Gap at charge neutrality of a Dirac cone in a rectangular superlattice with plane group pg

In the infinite plane, H = σ·p + U + mσz with p = −i∇ and

U = 0.3 C₁
m = 0.2 + 0.2 C₂ − 0.1 C₃
C₁ = cos x
C₂ = sin x cos y
C₃ = sin 2x sin y

The coordinates are the phases of the reciprocal basis vectors b₁ and b₂, the second anticlockwise of the first, and energies are in units of ħ|b₁| times the cone's velocity. Reciprocal vectors G = (h, j) have integer entries, and |G|² = h² + 2j². Number the bands in order as …, −1, 1, …, continuing from the bare cones. Bound Δ = min E₁(k) − max E₋₁(k). Γ is the point k = 0.

Bounds, including those on ‖W‖ and |k| below, are rounded outwards (lower ones down, upper ones up). Percentages and bounds on Δ come from the printed numbers.

Subdivision bounds the two entries of W = U + mσz: −0.2 ≤ 0.2 + 0.3 C₁ + 0.2 C₂ − 0.1 C₃ ≤ 0.6 and −0.6 ≤ −0.2 + 0.3 C₁ − 0.2 C₂ + 0.1 C₃ ≤ 0.2. So ‖W‖ ≤ 0.6.

H has no lowest level, so a truncated matrix A gives no bound by itself. In the window |E| < 0.85, and for |k| ≤ 0.867, an omitted wave keeps a margin d = |G| − 0.867 − 0.6 − 0.85. If every d is positive, the omitted block of H − E has an inverse between ±1/d, even while W is being switched on. So by the Schur complement, with N states kept, bands −1 and 1 lie between levels N/2 and N/2 + 1 of A − R and the same levels of A + R, where R = Σ W|p⟩⟨p|W/d over the omitted states. A bound counts only if it falls inside the window. Where a coarse search puts the edges:

states | least d | E₋₁ at (0, 0), in A | certified | E₁ at (0, 0), in A | certified
22 | (√6 − 0.867) − 1.45 ≈ 0.13 | −0.1813 | [−0.201, −0.161] | 0.1813 | [0.161, 0.201]
46 | (√11 − 0.867) − 1.45 ≈ 1.00 | −0.18115 | [−0.18121, −0.18110] | 0.18115 | [0.18110, 0.18121]

In A, E₋₁ is too low with 22 states, and E₁ is too high with 22 states. The lattice's symmetries, with the spin turned to match and time reversed for each reflection, leave 1/2 of the zone, a quadrilateral with corners X = (1/2, 0), X′ = (−1/2, 0), S = (1/2, 1/2) and S′ = (−1/2, 1/2).

k | bare cones | E₋₁ | E₁
(0, 0) | 0, 0 | [−0.182, −0.181] | [0.181, 0.182]
X | −0.50, 0.50 | [−0.480, −0.478] | [0.478, 0.480]
(0, 1/2) | −0.71, 0.71 | [−0.670, −0.668] | [0.668, 0.670]
S | −0.87, 0.87 | [−0.738, −0.734] | [0.734, 0.738]

A is affine in k. On a triangle, the top Ritz value of A + R in the centre's states up to band −1 is convex, and so greatest at a corner. Six triangles give E₋₁ ≤ −0.150, as the four worst cells each keep the better bound that the same test gave on a larger cell, from which they were cut:

corners | top Ritz value there | bound kept from a larger cell
(0, 0), X′, (−1/4, 1/8) | −0.105, −0.459, −0.324 | −0.150 on X, X′, (0, 1/4)
(0, 0), (−1/4, 1/8), (0, 1/4) | −0.126, −0.305, −0.328 | −0.150 on X, X′, (0, 1/4)
(0, 1/4), X′, S′ | −0.278, −0.360, −0.659 | –
(1/4, 1/8), (0, 0), (0, 1/4) | −0.305, −0.126, −0.328 | −0.150 on X, X′, (0, 1/4)
X, (0, 0), (1/4, 1/8) | −0.459, −0.105, −0.324 | −0.150 on X, X′, (0, 1/4)
X, S, S′ | −0.202, −0.664, −0.450 | –

For E₁, add to A − R a large multiple of the projector on the centre's states up to band −1. By its rank, the least eigenvalue is still at most the level that bounds E₁. That is concave, and so least at a corner. Six triangles give E₁ ≥ 0.146, as the four worst cells each keep the better bound that the same test gave on a larger cell, from which they were cut:

corners | least eigenvalue there | bound kept from a larger cell
(0, 0), X′, (−1/4, 1/8) | 0.104, 0.459, 0.324 | 0.146 on X, X′, (0, 1/4)
(0, 0), (−1/4, 1/8), (0, 1/4) | 0.126, 0.305, 0.327 | 0.146 on X, X′, (0, 1/4)
(0, 1/4), X′, S′ | 0.277, 0.358, 0.657 | –
(1/4, 1/8), (0, 0), (0, 1/4) | 0.305, 0.126, 0.327 | 0.146 on X, X′, (0, 1/4)
X, (0, 0), (1/4, 1/8) | 0.459, 0.104, 0.324 | 0.146 on X, X′, (0, 1/4)
X, S, S′ | 0.199, 0.662, 0.444 | –

Conversely, E₋₁ ≥ −0.18121 at Γ and E₁ ≤ 0.18121 there too, so Δ ≤ 0.36242. The slack is the distance to that, as a share of its size. Now bisect the worst cell repeatedly, each half keeping its parent's bound if that is better.

triangles | max E₋₁ ≤ | min E₁ ≥ | Δ ≥ | slack | time
6 + 6 | −0.150 | 0.146 | 0.296 | 18% | 55 ms
24 + 24 | −0.175 | 0.175 | 0.350 | 3.4% | 0.2 s
100 + 100 | −0.18110 | 0.18110 | 0.36220 | 0.061% | 1.1 s

So 0.36220 ≤ Δ ≤ 0.36242. Discarding the cells whose bounds rule them out puts the maximum within 0.012 of Γ and the minimum within 0.012 of Γ, up to symmetry.